Enclosing the natural occupation numbers of 2,2′-bipyrrole

2,2′-Bipyrrole, C₈H₈N₂, has the SMILES c1c[nH]c(-c2ccc[nH]2)c1, whose order numbers its heavy atoms. It is held planar, with these (y, z) in Å and their images under (y, z) → (−y, −z): C1 (−0.66, −2.91), C2 (0.71, −2.85), N3 (1.07, −1.53), C4 (−0.05, −0.72), C6 (1.15, 1.58). Hydrogens lie on the outer bisectors, with C–H = 1.09 Å and N–H = 1.01 Å. Ĥ is the Coulomb Hamiltonian of 8 of its 12 valence π electrons (62 electrons in all are frozen) in 8 orbitals: π₃² π₄² π₅² π₆² of Hartree–Fock (RHF) in 6-31G, and the 4 virtual π combinations closest to the STO-3G space. Its rounded integrals define a finite-basis problem, not the continuum one. Energies are in mEh, with totals counted from E(RHF) = −416.309 Eh. The Fock levels are π₃ −355 (17% each on C4 and C5), π₄ −351, π₅ −344 (24% each on C1 and C7), π₆ −247 (18% each on C2 and C8), π₇ 211 (15% each on C10 and C6), π₈ 322 (20% each on C2 and C8), π₉ 349 (23% each on C1 and C7) and π₁₀ 414 (25% each on C4 and C5). Percentages are uncertified weights of orbitals on atoms and, below, of vectors in excitations i → a of the RHF determinant (only the largest are listed).

ψ is the lowest of 900 ¹Ag states (in C₂h), and n₁ ≥ … ≥ n₈ are the eigenvalues of its spin-summed one-electron density matrix. Given sharp floors L under its energy and β under the next level, bound them from the energies E and occupations of trial states φ: configuration interaction truncated by excitation rank. Bounds are rounded outwards. Widths are taken from the printed bounds; other table entries, intermediate steps and diagnostics use unrounded values.

As an exception, sums of occupations come from their rounded bounds. The margin (±) from Weyl's inequality is rounded up.

The second ¹Ag level (36% π₅ → π₇), rounded down, is β = 229. A verified Cholesky factorization of Ĥ − β plus a rank-one term proves that only ψ lies below it (this step needs the whole matrix, and is not timed below). A converged Temple bound gives L ≈ −70.627. By Eckart, the angle between φ and ψ has sin²θ ≤ (E − L)/(β − L). Half of any orbital's occupation is a probability, sin²α, and no measurement separates two states by more than their angle, so α moves by at most θ. By min–max this holds for each n_k.

CISD lies 4.3019 above L, so θ ≤ arcsin √(4.3019/299.627) ≈ 0.1202. Its n₅ = 0.0560 has α = 0.1682, so ψ's lies between 2 sin²(0.1682 − θ) and 2 sin²(0.1682 + θ), in [0.004, 0.162]. Its n₄ = 1.9457 has α = 1.4053, so ψ's lies between 2 sin²(1.4053 − θ) and 2 sin²(1.4053 + θ), in [1.841, 1.996]. Weyl's inequality with the trace distance gives only n₅ = 0.0560 ± 0.240, which does not even prove it positive. The last column divides by the uncertified true n₅ = 0.0675.
φ | dimension | ms to find φ | E − L | θ ≤ | true θ (uncertified) | n₄ of φ | of ψ | n₅ of φ | of ψ | width/n₅
RHF | 1 | <0.1 | 70.6 | 0.507 | 0.30 | 2 | [1.528, 2] | 0 | [0, 0.472] | 7.0
CISD | 81 | 0.6 | 4.30 | 0.121 | 0.058 | 1.9457 | [1.841, 1.996] | 0.0560 | [0.004, 0.162] | 2.3
CISDT | 289 | 4 | 3.94 | 0.115 | 0.055 | 1.9446 | [1.845, 1.995] | 0.0571 | [0.006, 0.158] | 2.3
CISDTQ | 611 | 22 | 0.102 | 0.0185 | 0.0070 | 1.9350 | [1.921, 1.948] | 0.0671 | [0.054, 0.082] | 0.41
CISDTQ5 | 819 | 58 | 0.0830 | 0.0167 | 0.0061 | 1.9349 | [1.922, 1.947] | 0.0672 | [0.055, 0.080] | 0.37
CISDTQ56 | 891 | 79 | 0.000744 | 0.00158 | 0.00050 | 1.9346 | [1.9334, 1.9357] | 0.0675 | [0.0664, 0.0687] | 0.034

With CISDTQ56's θ ≤ 0.00158:
occupation | φ's natural orbital | in φ | α | in ψ
n₁ | 52% π₅ | 1.9672 | 1.4424 | [1.9664, 1.9681]
n₂ | 99% π₄ | 1.9646 | 1.4373 | [1.9637, 1.9654]
n₃ | 52% π₃ | 1.9552 | 1.4206 | [1.9542, 1.9562]
n₄ | 99% π₆ | 1.9346 | 1.3889 | [1.9334, 1.9357]
n₅ | 100% π₇ | 0.0675 | 0.1848 | [0.0664, 0.0687]
n₆ | 99% π₈ | 0.0452 | 0.1508 | [0.0442, 0.0462]
n₇ | 100% π₉ | 0.0376 | 0.1375 | [0.0367, 0.0385]
n₈ | 99% π₁₀ | 0.0281 | 0.1189 | [0.0274, 0.0289]

The weak occupations, from n₅ on, add up to [0.1747, 0.1823], while 8 less the others gives [0.1746, 0.1823]. Between 0.02 and 1.98, a common rule for choosing active orbitals, lie n₁ to n₈, and provably no others. Lowering L by 0.1 would widen n₅ to [0.054, 0.082], by 1 to [0.032, 0.116] and by 10 to [0, 0.256].